30 free fermions in a floor plan of twelve rectangles

· · · A B ·
· C D E F G
· H I J · ·
K L · · · ·

The lettered columns are 2, 2, 1, 2, 2 and 1 wide, and the rows, from the top, 2, 2, 1 and 3 high. Spinless fermions fill the lowest 30 levels λₙ of the continuum −∇² in their union, which has hard walls. Bound each level and the total energy. How evenly do they spread?

Bounds are rounded outwards (lower ones down, upper ones up). Gaps and percentages come from the printed bounds.

With area 41, the Li–Yau bound on the sum is 2π×30²/41 ≥ 137.9. Cutting the region into rectangles, and freeing each side that isn't entirely wall, lowers every level. A rectangle's levels are π² times the sum of (half-waves/length)² along x and y:

piece | size | hard on | levels/π²
AB | 4×2 | left, right, top | (1/4)² + (1/4)² = 1/8; (1/2)² + (1/4)² = 5/16; (1/4)² + (3/4)² = 5/8; (3/4)² + (1/4)² = 5/8; (1/2)² + (3/4)² = 13/16; too high: 1 + (1/4)² = 17/16
CDHI | 3×3 | left, top | (1/6)² + (1/6)² = 1/18; (1/6)² + (1/2)² = 5/18; (1/2)² + (1/6)² = 5/18; (1/2)² + (1/2)² = 1/2; (1/6)² + (5/6)² = 13/18; (5/6)² + (1/6)² = 13/18; (1/2)² + (5/6)² = 17/18; (5/6)² + (1/2)² = 17/18; too high: (1/6)² + (7/6)² = 25/18
EJ | 2×3 | bottom | 0 + (1/6)² = 1/36; 0 + (1/2)² = 1/4; (1/2)² + (1/6)² = 5/18; (1/2)² + (1/2)² = 1/2; 0 + (5/6)² = 25/36; (1/2)² + (5/6)² = 17/18; too high: 1 + (1/6)² = 37/36
FG | 3×2 | right, bottom | (1/6)² + (1/4)² = 13/144; (1/2)² + (1/4)² = 5/16; (1/6)² + (3/4)² = 85/144; (5/6)² + (1/4)² = 109/144; (1/2)² + (3/4)² = 13/16; too high: (5/6)² + (3/4)² = 181/144
KL | 4×3 | left, right, bottom | (1/4)² + (1/6)² = 13/144; (1/2)² + (1/6)² = 5/18; (1/4)² + (1/2)² = 5/16; (1/2)² + (1/2)² = 1/2; (3/4)² + (1/6)² = 85/144; (1/4)² + (5/6)² = 109/144; (3/4)² + (1/2)² = 13/16; (1/2)² + (5/6)² = 17/18; too high: 1 + (1/6)² = 37/36

Hard partitions raise every level:

piece | size | levels/π²
AB | 4×2 | (1/4)² + (1/2)² = 5/16; (1/2)² + (1/2)² = 1/2; (3/4)² + (1/2)² = 13/16; (1/4)² + 1 = 17/16; (1/2)² + 1 = 5/4; 1 + (1/2)² = 5/4; too high: (3/4)² + 1 = 25/16
CDEHIJ | 5×3 | (1/5)² + (1/3)² = 34/225; (2/5)² + (1/3)² = 61/225; (3/5)² + (1/3)² = 106/225; (1/5)² + (2/3)² = 109/225; (2/5)² + (2/3)² = 136/225; (4/5)² + (1/3)² = 169/225; (3/5)² + (2/3)² = 181/225; (1/5)² + 1 = 26/25; (4/5)² + (2/3)² = 244/225; 1 + (1/3)² = 10/9; (2/5)² + 1 = 29/25; too high: (3/5)² + 1 = 34/25
FG | 3×2 | (1/3)² + (1/2)² = 13/36; (2/3)² + (1/2)² = 25/36; (1/3)² + 1 = 10/9; 1 + (1/2)² = 5/4; too high: (2/3)² + 1 = 13/9
KL | 4×3 | (1/4)² + (1/3)² = 25/144; (1/2)² + (1/3)² = 13/36; (1/4)² + (2/3)² = 73/144; (3/4)² + (1/3)² = 97/144; (1/2)² + (2/3)² = 25/36; (3/4)² + (2/3)² = 145/144; (1/4)² + 1 = 17/16; 1 + (1/3)² = 10/9; (1/2)² + 1 = 5/4; too high: 1 + (2/3)² = 13/9

Crouzeix–Raviart levels μₙ on triangles of diameter at most h give 1/λₙ ≤ 1/μₙ + (0.1893h)² (Liu). This proves λ₃₂ ≥ 12.3, which lets the Lehmann–Goerisch method turn 31 piecewise polynomial Ritz functions into lower bounds. Level by level, there are four lower bounds and two upper ones:

n | ≥ cut | ≥ enclosing 10×8 box | ≥ Liu | ≥ Lehmann | ≤ Ritz | ≤ partitioned
1 | 0.27 | 0.25 | 0.97 | 0.9769 | 0.9770 | 1.50
2 | 0.54 | 0.54 | 1.41 | 1.4231 | 1.4232 | 1.72
3 | 0.89 | 0.71 | 1.61 | 1.6221 | 1.6222 | 2.68
4 | 0.89 | 1.01 | 2.28 | 2.2962 | 2.2963 | 3.09
5 | 1.23 | 1.04 | 2.69 | 2.7115 | 2.7116 | 3.57
6 | 2.46 | 1.48 | 3.15 | 3.1703 | 3.1704 | 3.57
7 | 2.74 | 1.50 | 3.55 | 3.5753 | 3.5754 | 4.65
8 | 2.74 | 1.73 | 3.92 | 3.9543 | 3.9544 | 4.79
9 | 2.74 | 1.78 | 4.21 | 4.2501 | 4.2503 | 4.94
10 | 2.74 | 2.19 | 4.64 | 4.6920 | 4.6921 | 5.01
11 | 3.08 | 2.27 | 4.93 | 4.9837 | 4.9838 | 5.97
12 | 3.08 | 2.56 | 5.20 | 5.2566 | 5.2567 | 6.65
13 | 3.08 | 2.62 | 6.06 | 6.1267 | 6.1268 | 6.86
14 | 4.93 | 2.86 | 6.34 | 6.4097 | 6.4098 | 6.86
15 | 4.93 | 2.96 | 6.52 | 6.5875 | 6.5876 | 7.42
16 | 4.93 | 3.08 | 6.61 | 6.6868 | 6.6869 | 7.94
17 | 5.82 | 3.35 | 6.95 | 7.0368 | 7.0369 | 8.02
18 | 5.82 | 3.70 | 7.39 | 7.4839 | 7.4840 | 9.94
19 | 6.16 | 3.85 | 8.05 | 8.1663 | 8.1665 | 10.27
20 | 6.16 | 3.95 | 8.45 | 8.5723 | 8.5726 | 10.49
21 | 6.85 | 4.04 | 8.60 | 8.7324 | 8.7327 | 10.49
22 | 7.12 | 4.16 | 9.27 | 9.4276 | 9.4280 | 10.71
23 | 7.12 | 4.25 | 9.75 | 9.9338 | 9.9343 | 10.97
24 | 7.47 | 4.74 | 9.88 | 10.0602 | 10.0609 | 10.97
25 | 7.47 | 4.93 | 10.01 | 10.2086 | 10.2094 | 10.97
26 | 8.01 | 4.94 | 10.34 | 10.5301 | 10.5307 | 11.45
27 | 8.01 | 4.99 | 10.68 | 10.8529 | 10.8534 | 12.34
28 | 8.01 | 5.43 | 10.95 | 11.1431 | 11.1455 | 12.34
29 | 9.32 | 5.45 | 11.15 | 11.3537 | 11.3559 | 12.34
30 | 9.32 | 5.65 | 11.37 | 11.5828 | 11.5855 | 12.34

Below, bracketing sums the cut and partitioned columns, and the finer Liu row and the last row sum theirs. The other rows are separate runs. Rows with a polynomial degree use Lehmann–Goerisch and Ritz, on meshes that are plain or graded towards the re-entrant corners. Liu's totals are compared with the last upper bound.

method | size | total ≥ | total ≤ | gap/upper | time
bracketing | 5 and 4 pieces | 143 | 231 | 38% | –
Liu, h = 0.71 | 658 edges | 165.0 | – | 17% | 0.1 s
Liu, h = 0.18 | 10984 edges | 196.9 | – | 1.5% | 2.8 s
degree 2 | 195 functions | no bound, as Ritz value 31 is 13.04 | 211.1 | – | 10 ms
degree 3 | 466 functions | 190 | 201 | 5.5% | 50 ms
degree 3, graded | 976 functions | 194.1 | 200.6 | 3.2% | 0.1 s
degree 5, graded | 4256 functions | 199.807 | 199.821 | 0.0070% | 0.5 s

A uniform gas would have 0.732 particles per unit area. The trial determinant has these densities, uncertified and rounded one by one:

   ·    ·    · 0.70 0.70    ·
   · 0.70 0.83 0.94 0.83 0.45
   · 0.80 0.69 0.60    ·    ·
0.68 0.73    ·    ·    ·    ·